The first gap of the optical superlattice 0.8 cos 2x + 2.5 cos 4x

An atom on the infinite line has H = −d²/dx² + V with V = 0.8 cos 2x + 2.5 cos 4x, of period π, in recoil units. Bound the gap between bands 1 and 2.

Bounds are rounded outwards (lower ones down, upper ones up). Percentages, and bounds on the gap for this V, come from the printed numbers.

V is even, so by Floquet theory gap n lies between the levels aₙ and bₙ that grow out of cos nx and sin nx. Here they are a₁ and b₁, of antiperiod π. Subdividing the period proves V ≥ v = −2.54, against −3.3 from the amplitudes alone.

a₁ is the lowest level among cos x, cos 3x, cos 5x, …, where
V cos x = 0.4 cos x + 1.65 cos 3x + 1.25 cos 5x
V cos 3x = 1.65 cos x + 0.4 cos 5x + 1.25 cos 7x
V cos 5x = 1.25 cos x + 0.4 cos 3x + 0.4 cos 7x + 1.25 cos 9x
Twice the mean of f(H − E)g, for f and g up to cos 5x, is the matrix

  [1.4 − E, 1.65, 1.25]
  [1.65, 9 − E, 0.4]
  [1.25, 0.4, 25 − E]

At E = 1.0028 its pivots in Gaussian elimination (exact in sign) are 0.397, 1.14 and −0.0325. As one is negative, min–max gives a₁ < 1.0028. On the omitted waves H − E ≥ q² + v − E, where q ≥ 7 is the wave number. So the Schur complement is at least the matrix minus Σ uuᵀ/(q² + v − E), with u each wave's column of couplings. For the lower bound take E = 1.001:

omitted | u | denominator
cos 7x | (0, 1.25, 0.4) | 49 − 2.54 − 1.001 = 45.459
cos 9x | (0, 0, 1.25) | 81 − 2.54 − 1.001 = 77.459

The entries that change are
(2, 2): 7.999 − 1.5625/45.459 ≈ 7.96463
(2, 3): 0.4 − 0.5/45.459 ≈ 0.38900
(3, 3): 23.999 − 0.16/45.459 − 1.5625/77.459 ≈ 23.97531

The pivots become 0.399, 1.14 and 0.0386. As none is negative, a₁ ≥ 1.001.

b₁ is the lowest level among sin x, sin 3x, sin 5x, …, where
V sin x = −0.4 sin x − 0.85 sin 3x + 1.25 sin 5x
V sin 3x = −0.85 sin x + 0.4 sin 5x + 1.25 sin 7x
V sin 5x = 1.25 sin x + 0.4 sin 3x + 0.4 sin 7x + 1.25 sin 9x
Up to sin 5x the matrix is

  [0.6 − E, −0.85, 1.25]
  [−0.85, 9 − E, 0.4]
  [1.25, 0.4, 25 − E]

At E = 0.4478 its pivots are 0.152, 3.81 and −0.0309. As one is negative, b₁ < 0.4478. For the lower bound take E = 0.4474:

omitted | u | denominator
sin 7x | (0, 1.25, 0.4) | 49 − 2.54 − 0.4474 = 46.0126
sin 9x | (0, 0, 1.25) | 81 − 2.54 − 0.4474 = 78.0126

The entries that change are
(2, 2): 8.5526 − 1.5625/46.0126 ≈ 8.51864
(2, 3): 0.4 − 0.5/46.0126 ≈ 0.38913
(3, 3): 24.5526 − 0.16/46.0126 − 1.5625/78.0126 ≈ 24.52909

The pivots become 0.153, 3.78 and 0.00659. As none is negative, b₁ ≥ 0.4474.

So 0.5532 ≤ a₁ − b₁ ≤ 0.5554. With other numbers of waves in each sector:

waves | b₁ | a₁ | uncertainty/gap | time
1 | [0.40, 0.61] | [0.84, 1.41] | 141% | 2 ms
2 | [0.439, 0.515] | [0.994, 1.058] | 25% | 4 ms
3 | [0.44741, 0.44772] | [1.0010, 1.0028] | 0.38% | 4 ms
4 | [0.447429, 0.447486] | [1.001175, 1.001219] | 0.018% | 2 ms
5 | [0.44743098, 0.44743105] | [1.00117698, 1.00117745] | 9.8×10⁻⁵% | 2 ms

The gap therefore lies in [0.55374593, 0.55374647].

A band's Wannier function is centred on x = 0 if its two edges have the same parity, and on π/2 otherwise (Kohn, Zak). Certified with up to 24 waves, and rounded outwards:

band | bottom | top | centre
1 | a₀ ≥ −0.25 | b₁ ≤ 0.45 | π/2
2 | a₁ ≥ 1.00 | b₂ ≤ 2.70 | π/2
3 | a₂ ≥ 5.23 | b₃ ≤ 9.05 | π/2

Changing one amplitude:

amplitude of cos 4x | a₁ − b₁
−2.5 | [1.02, 1.03]
0 | [0.798, 0.799]
1.25 | [0.673, 0.674]
2.5 | [0.553, 0.554]
5 | [0.357, 0.358]
7.5 | [0.226, 0.227]